Rydberg blockade on a king's graph with vacancies (22 atoms), at detuning Δ = −1

22 atoms sit on a square grid of spacing 1 (dots are empty):
  1  .  .  2  .  .
  3  .  4  5  6  .
  7  8  9 10 11 12
 13 14 15  . 16 17
 18 19 20  . 21 22
A radius of 1.6 blockades 52 pairs. No such pair may be doubly excited. In units of half the Rabi frequency, H = −Σ σˣᵢ − Δk on the allowed configurations, where k counts excited atoms and Δ = −1. Bound the lowest energy E₀.

Bounds, including those on Hψ/ψ, ⟨k⟩ and the cliques' levels, are rounded outwards (lower ones down, upper ones up). Widths come from the printed bounds.

Keeping the blockade only inside the cliques {1,3}, {2}, {4,5,9,10}, {6,11,12}, {7,8,13,14}, {15,19,20}, {16,17,21,22}, {18} enlarges the space, which can only lower the energy. Each clique is then a superatom whose drive grows as √size, with lowest level −(−1 + √(1 + 4×4))/2 > −1.562, −(−1 + √(1 + 4×3))/2 > −1.303, −(−1 + √(1 + 4×2))/2 = −1 and −(−1 + √(1 + 4×1))/2 > −0.619, so E₀ ≥ −3×1.562 − 2×1.303 − 1 − 2×0.619 = −9.53.

Off-diagonal elements are ≤ 0, so E₀ ≥ min Hψ/ψ for any ψ > 0 (Barta). The N(k) configurations with k excitations leave at most F(k) atoms free to be excited. Take ψ = 0.45ᵏ. Then Hψ/ψ (last column) is lowest for an excited set that leaves the most free:
k | N | such a set | its free atoms | F | −k/0.45 + k − 0.45F ≥
0 | 1 | {} | {1…22} | 22 | −9.9
1 | 22 | {1} | {2,4…22} | 20 | −10.23
2 | 179 | {1,2} | {7…22} | 16 | −9.65
3 | 686 | {1,7,18} | {2,4,5,6,9,10,11,12,15,16,17,20,21,22} | 14 | −9.97
4 | 1323 | {1,7,18,20} | {2,4,5,6,9,10,11,12,16,17,21,22} | 12 | −10.29
5 | 1276 | {1,2,7,18,20} | {9,10,11,12,16,17,21,22} | 8 | −9.72
6 | 589 | {1,2,7,9,18,20} | {11,12,16,17,21,22} | 6 | −10.04
7 | 116 | {1,2,7,9,11,18,20} | {21,22} | 2 | −9.46
8 | 8 | {1,2,7,9,11,18,20,21} | {} | 0 | −9.78
So this ψ gives E₀ ≥ −10.29. From above, ψ = 0.4ᵏ weights the rows by N×0.16ᵏ, mostly k = 0 (7.7%), k = 1 (27.2%), k = 2 (35.5%), k = 3 (21.7%), k = 4 (6.7%) and k = 5 (1.0%). The unrounded weights give ⟨k⟩ ≥ 1.958, so E₀ ≤ −(−1 + 2/0.4)⟨k⟩ ≤ −7.83.

Now let ψ be any function of k. Barta gives E₀ ≥ −9.96 if every ratio r(k) = ψ(k+1)/ψ(k) has F(k)r(k) ≤ 9.96 + k − k/r(k−1). Rounding each down:
  r(0) = 9.96/22 → 0.4527
  r(1) = (9.96 + 1 − 1/0.4527)/20 → 0.4375
  r(2) = (9.96 + 2 − 2/0.4375)/16 → 0.4617
  r(3) = (9.96 + 3 − 3/0.4617)/14 → 0.4615
  r(4) = (9.96 + 4 − 4/0.4615)/12 → 0.441
  r(5) = (9.96 + 5 − 5/0.441)/8 → 0.4527
  r(6) = (9.96 + 6 − 6/0.4527)/6 → 0.451
  r(7) = (9.96 + 7 − 7/0.451)/2 → 0.7194
and finally 9.96 + 8 − 8/0.7194 ≈ 6.8 ≥ 0. This is a tridiagonal eigenproblem with squared off-diagonals (k+1)F(k) = 22, 40, 48, 56, 60, 48, 42, 16. Rayleigh's upper bound replaces F(k) by its mean (k+1)N(k+1)/N(k), giving 22, 2²×179/22 ≈ 32.5, 3²×686/179 ≈ 34.5, 4²×1323/686 ≈ 30.9, 5²×1276/1323 ≈ 24.1, 6²×589/1276 ≈ 16.6, 7²×116/589 ≈ 9.65, 8²×8/116 ≈ 4.41.

Barta's and Rayleigh's bounds, each optimized separately, with parameters counted after symmetry and widths relative to the 8.009 that driving provably gains:
  ψ(k), from the two tridiagonal eigenvalues (8 parameters): [−9.9567, −7.8553], 26%
  a factor per excited atom (21 parameters, 0.2 s): [−9.0997, −7.9944], 14%
  × a function of k (28 parameters, 0.4 s): [−8.6670, −7.9974], 8.4%
  × a factor per free atom (45 parameters, 2 s): [−8.0848, −8.0085], 0.95%
  × pair factors at distance 2 in the blockade graph (94 parameters, 18 s): [−8.0406, −8.0087], 0.40%
  eigenvector (all 4200 configurations): [−8.0091, −8.0090]

Eigenvectors also give E₀ ≥ −7.5346 at Δ = −1.25 and −8.5332 at −0.75. By concavity in Δ, the ground state's ⟨k⟩ lies between 4(8.009 − 7.5346) = 1.8976 and 4(8.5332 − 8.009) = 2.0968.